Mean inverse distances in the exact ground state of masses 3, 1 and ∞ and charges −1, −1 and 2

In the 3D continuum (ħ = 1), three particles with masses 3, 1 and ∞ and charges −1, −1 and 2 have
H = p₁²/6 + p₂²/2 + 1/r₁₂ − 2/r₁₃ − 2/r₂₃.
E is the bottom of the spectrum, with particle 3 fixed. Bound ⟨1/r₁₂⟩ and ⟨1/r₂₃⟩ in the ground state.

Final and intermediate bounds are rounded outwards (lower ones down, upper ones up), with their coefficients rounded in the safe direction and ⟨r₁₂⟩ up. Percentages come from the printed numbers.

1. A trial state. Any state's mean energy bounds E from above. Put r₁₂ = x + y, r₁₃ = x + z, r₂₃ = y + z, with volume r₁₂r₁₃r₂₃ dx dy dz. For the weight exp(−αx − βy − γz), let Π = αβγ. In units of 1/Π³, the overlap (the integral of 1) is 2(α + β + γ)(αβ + αγ + βγ) − 4Π, and the integral of 1/r₁₂ is 2α²β² + (α + β + γ)Π. By parts, ψ = e^(−F) has ⟨p²⟩ = ⟨∇²F⟩/2. Take ψ = exp(−5r₁₃/2 − r₂₃/2).
ψ² has (α, β, γ) = (5, 1, 6), Π = 30 and overlap 2·12·41 − 4·30 = 864. 1/r₁₂ gives 2·5² + 360 = 410, 1/r₁₃ gives 2·30² + 360 = 2160 and 1/r₂₃ gives 2·6² + 360 = 432.
Then p₁² gives (5/2)·2160 = 5400 and p₂² gives (1/2)·432 = 216. The kinetic energy is (1/6)·5400 + (1/2)·216 = 1008 and the net attraction is −410 + 2·2160 + 2·432 = 4774.
Multiplying the exponents by λ gives ⟨H⟩ ≤ 1.1667λ² − 5.5254λ. At λ ≈ 2.368, E ≤ −5.5254²/(4·1.1667) ≤ −6.541. That's below the threshold −6, so a ground state exists.

2. Bazley's bound. Without 1/r₁₂ the ground state is exp(−6r₁₃ − 2r₂₃), at −6 − 2 = −8, and the next level is 3/2 higher. The bare ground state has ⟨r₁₂⟩ = 3/12 + 3/4 − (3·6² + 7·6·2 + 3·2²)/(2·8³) = 205/256, so by Cauchy–Schwarz 1/r₁₂ is at least 1/(205/256) times its projector. That lifts this one state and leaves the next level where it is.
E ≥ −8 + min(1/(205/256), 3/2) = −1384/205 ≥ −6.752.

3. Varying the repulsion. The ground state is a trial state for H + s/r₁₂, so a lower bound L on that gives s⟨1/r₁₂⟩ ≥ L + 6.541.
s = −1: L = −8, so ⟨1/r₁₂⟩ ≤ 1.46.
s = −0.5: L = −8 + min((1/2)/0.8008, 3/2) ≥ −7.376, so ⟨1/r₁₂⟩ ≤ 1.67.
s = 0.1: L = −8 + min(1.1/0.8008, 3/2) ≥ −6.627, so ⟨1/r₁₂⟩ ≥ −0.86.
s = 0.2: L = −8 + min(1.2/0.8008, 3/2) ≥ −6.502, so ⟨1/r₁₂⟩ ≥ 0.195.
s = 0.8: L = −8 + min(1.8/0.8008, 3/2) = −6.5, so ⟨1/r₁₂⟩ ≥ 0.0512.

4. Varying particle 2's attraction. The same works for H + s/r₂₃. For 1s exponents a and b, ⟨r₁₂⟩ = 3/(2a) + 3/(2b) − (3a² + 7ab + 3b²)/(2(a + b)³).
s = −1: the exponent becomes 3 and ⟨r₁₂⟩ ≤ 0.5710; L = −6 − 3²/2 + min(1/0.5710, 3.375) ≥ −8.749, so ⟨1/r₂₃⟩ ≤ 2.21.
s = −0.6: the exponent becomes 2.6 and ⟨r₁₂⟩ ≤ 0.6403; L = −6 − 2.6²/2 + min(1/0.6403, 2.535) ≥ −7.819, so ⟨1/r₂₃⟩ ≤ 2.13.
s = 0.6: the exponent becomes 1.4 and ⟨r₁₂⟩ ≤ 1.109; L = −6 − 1.4²/2 + min(1/1.109, 0.735) = −6.245, so ⟨1/r₂₃⟩ ≥ 0.493.

5. The virial theorem. The kinetic energy is T = −E ≥ 6.541, and dilating the bare bound −8 limits the attraction to 2√(8T). The repulsion is the attraction less 2T, and that limit falls for T > 2, so ⟨1/r₁₂⟩ ≤ 2(√(8·6.541) − 6.541) ≤ 1.39.

Result: 0.195 ≤ ⟨1/r₁₂⟩ ≤ 1.39 and 0.493 ≤ ⟨1/r₂₃⟩ ≤ 2.13. The trial state has 1.12 and 1.18, and the widths are 107% and 139% of those, against 3.2% for the energy. A large basis gives 1.06 and 1.15 (uncertified).

Second case. Three particles with masses 3, 1 and ∞ and charges −1/2, −1 and 2 have
H = p₁²/6 + p₂²/2 + 1/(2r₁₂) − 1/r₁₃ − 2/r₂₃.

1. A trial state. Take ψ = exp(r₁₂/2 − 9r₁₃/2 − 3r₂₃).
ψ² has (α, β, γ) = (8, 5, 15), Π = 600 and overlap 2·28·235 − 4·600 = 10760. 1/r₁₂ gives 2·40² + 16800 = 20000, 1/r₁₃ gives 2·120² + 16800 = 45600 and 1/r₂₃ gives 2·75² + 16800 = 28050.
Then p₁² gives −(1/2)·20000 + (9/2)·45600 = 195200 and p₂² gives −(1/2)·20000 + 3·28050 = 74150. The kinetic energy is (1/6)·195200 + (1/2)·74150 = 208825/3 and the net attraction is −(1/2)·20000 + 45600 + 2·28050 = 91700.
Multiplying the exponents by λ gives ⟨H⟩ ≤ 6.46918λ² − 8.52230λ. At λ ≈ 0.6587, E ≤ −8.52230²/(4·6.46918) ≤ −2.8067. That's below the threshold −2, so a ground state exists.

2. Bazley's bound. Without 1/(2r₁₂) the ground state is exp(−3r₁₃ − 2r₂₃), at −3/2 − 2 = −7/2, and the next level is 9/8 higher. The bare ground state has ⟨r₁₂⟩ = 3/6 + 3/4 − (3·3² + 7·3·2 + 3·2²)/(2·5³) = 0.926, so by Cauchy–Schwarz 1/(2r₁₂) is at least (1/2)/0.926 times its projector.
E ≥ −7/2 + min((1/2)/0.926, 9/8) = −2741/926 ≥ −2.9601.

3. Varying the repulsion. The ground state is a trial state for H + s/r₁₂, so a lower bound L on that gives s⟨1/r₁₂⟩ ≥ L + 2.8067.
s = −0.5: L = −7/2 = −3.5, so ⟨1/r₁₂⟩ ≤ 1.39.
s = −0.25: L = −7/2 + min((1/4)/0.926, 9/8) ≥ −3.2301, so ⟨1/r₁₂⟩ ≤ 1.70.
s = 0.25: L = −7/2 + min(0.75/0.926, 9/8) ≥ −2.6901, so ⟨1/r₁₂⟩ ≥ 0.466.
s = 0.5: L = −7/2 + min(1.0/0.926, 9/8) ≥ −2.4201, so ⟨1/r₁₂⟩ ≥ 0.773.
s = 1: L = −7/2 + min(1.5/0.926, 9/8) = −2.375, so ⟨1/r₁₂⟩ ≥ 0.431.

4. Varying particle 2's attraction. The same works for H + s/r₂₃.
s = −1: the exponent becomes 3 and ⟨r₁₂⟩ ≤ 0.7292; L = −3/2 − 3²/2 + min((1/2)/0.7292, 1.125) ≥ −5.3144, so ⟨1/r₂₃⟩ ≤ 2.51.
s = −0.6: the exponent becomes 2.6 and ⟨r₁₂⟩ ≤ 0.7869; L = −3/2 − 2.6²/2 + min((1/2)/0.7869, 1.125) ≥ −4.2446, so ⟨1/r₂₃⟩ ≤ 2.40.
s = 0.6: the exponent becomes 1.4 and ⟨r₁₂⟩ ≤ 1.206; L = −3/2 − 1.4²/2 + min((1/2)/1.206, 0.735) ≥ −2.0655, so ⟨1/r₂₃⟩ ≥ 1.23.
s = 1: the exponent becomes 1 and ⟨r₁₂⟩ ≤ 1.602; L = −3/2 − 1²/2 + min((1/2)/1.602, 0.375) ≥ −1.6879, so ⟨1/r₂₃⟩ ≥ 1.11.

5. The virial theorem. The kinetic energy is T = −E ≥ 2.8067, and dilating the bare bound −7/2 limits the attraction to 2√((7/2)T). The repulsion is the attraction less 2T, and that limit falls for T > 7/8, so ⟨1/r₁₂⟩ ≤ 2(√((7/2)·2.8067) − 2.8067)/(1/2) ≤ 1.32.

Result: 0.773 ≤ ⟨1/r₁₂⟩ ≤ 1.32 and 1.23 ≤ ⟨1/r₂₃⟩ ≤ 2.40. The trial state has 1.22 and 1.72, and the widths are 44.8% and 68.0% of those, against 5.5% for the energy. A large basis gives 1.25 and 1.76 (uncertified).

Third case. Three particles with masses 3, 1 and ∞ and charges −3/4, −1 and 2 have
H = p₁²/6 + p₂²/2 + 3/(4r₁₂) − 3/(2r₁₃) − 2/r₂₃.

1. A trial state. Take ψ = exp(r₁₂/2 − 5r₁₃ − 2r₂₃).
ψ² has (α, β, γ) = (9, 3, 14), Π = 378 and overlap 2·26·195 − 4·378 = 8628. 1/r₁₂ gives 2·27² + 9828 = 11286, 1/r₁₃ gives 2·126² + 9828 = 41580 and 1/r₂₃ gives 2·42² + 9828 = 13356.
Then p₁² gives −(1/2)·11286 + 5·41580 = 202257 and p₂² gives −(1/2)·11286 + 2·13356 = 21069. The kinetic energy is (1/6)·202257 + (1/2)·21069 = 44244 and the net attraction is −(3/4)·11286 + (3/2)·41580 + 2·13356 = 161235/2.
Multiplying the exponents by λ gives ⟨H⟩ ≤ 5.1280λ² − 9.3437λ. At λ ≈ 0.9110, E ≤ −9.3437²/(4·5.1280) ≤ −4.256. That's below the threshold −27/8, so a ground state exists.

2. Bazley's bound. Without 3/(4r₁₂) the ground state is exp(−9r₁₃/2 − 2r₂₃), at −27/8 − 2 = −43/8, and the next level is 3/2 higher. The bare ground state has ⟨r₁₂⟩ = 3/9 + 3/4 − (3·(9/2)² + 7·(9/2)·2 + 3·2²)/(2·(13/2)³) ≤ 0.8362, so by Cauchy–Schwarz 3/(4r₁₂) is at least (3/4)/0.8362 times its projector.
E ≥ −43/8 + min((3/4)/0.8362, 3/2) ≥ −4.479.

3. Varying the repulsion. The ground state is a trial state for H + s/r₁₂, so a lower bound L on that gives s⟨1/r₁₂⟩ ≥ L + 4.256.
s = −0.75: L = −43/8 = −5.375, so ⟨1/r₁₂⟩ ≤ 1.50.
s = −0.375: L = −43/8 + min((3/8)/0.8362, 3/2) ≥ −4.927, so ⟨1/r₁₂⟩ ≤ 1.79.
s = 0.22: L = −43/8 + min(0.97/0.8362, 3/2) ≥ −4.215, so ⟨1/r₁₂⟩ ≥ 0.186.
s = 0.45: L = −43/8 + min(1.2/0.8362, 3/2) ≥ −3.940, so ⟨1/r₁₂⟩ ≥ 0.702.
s = 1.05: L = −43/8 + min(1.8/0.8362, 3/2) = −3.875, so ⟨1/r₁₂⟩ ≥ 0.362.

4. Varying particle 2's attraction. The same works for H + s/r₂₃.
s = −1: the exponent becomes 3 and ⟨r₁₂⟩ ≤ 0.6174; L = −27/8 − 3²/2 + min((3/4)/0.6174, 2.53125) ≥ −6.661, so ⟨1/r₂₃⟩ ≤ 2.41.
s = −0.7: the exponent becomes 2.7 and ⟨r₁₂⟩ ≤ 0.6643; L = −27/8 − 2.7²/2 + min((3/4)/0.6643, 2.53125) ≥ −5.891, so ⟨1/r₂₃⟩ ≤ 2.34.
s = 0.7: the exponent becomes 1.3 and ⟨r₁₂⟩ ≤ 1.214; L = −27/8 − 1.3²/2 + min((3/4)/1.214, 0.63375) ≥ −3.603, so ⟨1/r₂₃⟩ ≥ 0.932.

5. The virial theorem. The kinetic energy is T = −E ≥ 4.256, and dilating the bare bound −43/8 limits the attraction to 2√((43/8)T). The repulsion is the attraction less 2T, and that limit falls for T > 43/32, so ⟨1/r₁₂⟩ ≤ 2(√((43/8)·4.256) − 4.256)/(3/4) ≤ 1.41.

Result: 0.702 ≤ ⟨1/r₁₂⟩ ≤ 1.41 and 0.932 ≤ ⟨1/r₂₃⟩ ≤ 2.34. The trial state has 1.19 and 1.41, and the widths are 59.5% and 99.9% of those, against 5.2% for the energy. A large basis gives 1.24 and 1.47 (uncertified).